Sharing the kinetic energy among the terms of the potential 0.25√r + 2r + 0.25r^(3/2) + r³

In the continuum in three dimensions, H = −∇² + V(r) (ħ = 1, mass ½), with V(r) = 0.25√r + 2r + 0.25r^(3/2) + r³. Bound the lowest level E for ℓ = 0, ℓ = 2 and ℓ = 4 by splitting H into four one-term problems. Errors, in brackets, are relative to the kinetic energy.

Bounds are rounded outwards (lower ones down, upper ones up), and the scaled levels ε are rounded down. Errors come from the printed numbers.

Give each term a share x of T = −∇². The lowest level of a sum is at least the sum of the lowest levels, which by scaling are 0.25^(4/5) x^(1/5) ε for 0.25√r, 2^(2/3) x^(1/3) ε for 2r, 0.25^(4/7) x^(3/7) ε for 0.25r^(3/2) and x^(3/5) ε for r³. Each ε is the level for coefficients of unit size. It depends on λ, where the centrifugal term is (λ² − ¼)/r². Validated node counts bound ε from below. The best shares make ⟨T⟩ equal in the pieces' own ground states. Next, λ²/r² can have its own shares y, so that a piece's kinetic part is proportional to x(−d²/dr² − 1/(4r²)) + yλ²/r², and its own λ is λ√(y/x). The best y make the pieces agree on ⟨1/r²⟩ too. Moments are uncertified, as is a piece's slack, which is its energy in the true state minus its lowest level. Errors are measured from the middle of the true level's interval.

For ℓ = 0, λ = 0.5, and the true level has 5.739711 < E < 5.739712, ⟨T⟩ ≈ 2.58 and ⟨1/r²⟩ ≈ 3.43. With ε = 1.83339, 2.3381, 2.70809 and 3.45056, equal shares give 0.458 + 2.338 + 0.677 + 1.502, or E ≥ 4.97 (30%), and ⟨T⟩ ≈ 0.367, 3.12, 1.16 and 3.60. Shares 0.0219, 0.334, 0.0622 and 0.5819 give 0.2816 + 2.5751 + 0.3730 + 2.4934, or E ≥ 5.723 (0.65%), with ⟨T⟩ ≈ 2.57, 2.57, 2.57 and 2.57, and ⟨1/r²⟩ ≈ 3.91, 3.71, 3.55 and 3.24. With both kinds of share:
term | x | y | own λ | ε | level | ⟨1/r²⟩ | share of slack
0.25√r | 0.019 | 0.0282 | 0.60914 | 1.89286 | 0.2826 | 3.43 | 8%
2r | 0.31 | 0.388 | 0.55938 | 2.40444 | 2.5832 | 3.44 | 55%
0.25r^(3/2) | 0.06 | 0.0665 | 0.52639 | 2.75037 | 0.3730 | 3.44 | 3%
r³ | 0.611 | 0.5173 | 0.46007 | 3.34665 | 2.4902 | 3.44 | 34%
This sums to E ≥ 5.729 (0.42%), so y removes 36% of the error. The radial function exp(−½(r/b)²) has ⟨H⟩ ≈ 1.5/b² + 0.259263√b + 2.2567583b + 0.319614b^(3/2) + 2.25676b³. At b = 0.763 that is 2.576571 + 0.226466 + 1.721907 + 0.213016 + 1.002441, so E ≤ 5.74041 (0.027%).

For ℓ = 2, λ = 2.5, and the true level has 12.665319 < E < 12.665320, ⟨T⟩ ≈ 6.25 and ⟨1/r²⟩ ≈ 0.706. With ε = 2.65756, 4.24818, 5.70515 and 9.14901, equal shares give 0.664 + 4.248 + 1.426 + 3.982, or E ≥ 10.32 (38%), and ⟨T⟩ ≈ 0.532, 5.66, 2.45 and 9.56. Shares 0.0115, 0.216, 0.0484 and 0.7241 give 0.3589 + 4.0461 + 0.7057 + 7.5379, or E ≥ 12.648 (0.28%), with ⟨T⟩ ≈ 6.24, 6.24, 6.25 and 6.25, and ⟨1/r²⟩ ≈ 0.757, 0.740, 0.726 and 0.693. With both kinds of share:
term | x | y | own λ | ε | level | ⟨1/r²⟩
0.25√r | 0.0077 | 0.0131 | 3.2608 | 2.88756 | 0.35990 | 0.706
2r | 0.17 | 0.237 | 2.9518 | 4.61945 | 4.06219 | 0.705
0.25r^(3/2) | 0.042 | 0.0513 | 2.7630 | 6.07694 | 0.70732 | 0.705
r³ | 0.7803 | 0.6986 | 2.3655 | 8.74074 | 7.53191 | 0.706
This sums to E ≥ 12.6613 (0.064%), so y removes 77% of the error. The radial function r² exp(−½(r/b)^2.1) has ⟨H⟩ ≈ 3.919511/b² + 0.32385√b + 3.418156b + 0.573391b^(3/2) + 6.07421b³. At b = 0.792 that is 6.248583 + 0.288208 + 2.707180 + 0.404146 + 3.017626, so E ≤ 12.66575 (0.0069%).

For ℓ = 4, λ = 4.5, and the true level has 19.883054 < E < 19.883055, ⟨T⟩ ≈ 10.3 and ⟨1/r²⟩ ≈ 0.410. With ε = 3.21233, 5.79442, 8.45069 and 15.5358, equal shares give 0.80 + 5.79 + 2.11 + 6.76, or E ≥ 15.4 (44%), and ⟨T⟩ ≈ 0.642, 7.73, 3.62 and 16.2. Shares 0.00784, 0.164, 0.0405 and 0.78766 give 0.4018 + 5.0348 + 0.9684 + 13.4628, or E ≥ 19.867 (0.16%), with ⟨T⟩ ≈ 10.3, 10.2, 10.2 and 10.3, and ⟨1/r²⟩ ≈ 0.430, 0.423, 0.419 and 0.406. With both kinds of share:
term | x | y | own λ | ε | level | ⟨1/r²⟩
0.25√r | 0.0048 | 0.00857 | 6.0129 | 3.55199 | 0.40278 | 0.410
2r | 0.12 | 0.175 | 5.4343 | 6.44827 | 5.04882 | 0.409
0.25r^(3/2) | 0.033 | 0.0423 | 5.0948 | 9.23693 | 0.96955 | 0.410
r³ | 0.8422 | 0.77413 | 4.3143 | 14.9206 | 13.45970 | 0.410
This sums to E ≥ 19.8808 (0.022%), so y removes 86% of the error. The radial function r⁴ exp(−½(r/b)^2.1) has ⟨H⟩ ≈ 6.277622/b² + 0.364364√b + 4.296879b + 0.8003871b^(3/2) + 11.255417b³. At b = 0.782 that is 10.265537 + 0.322210 + 3.360159 + 0.553491 + 5.382473, so E ≤ 19.88387 (0.0079%).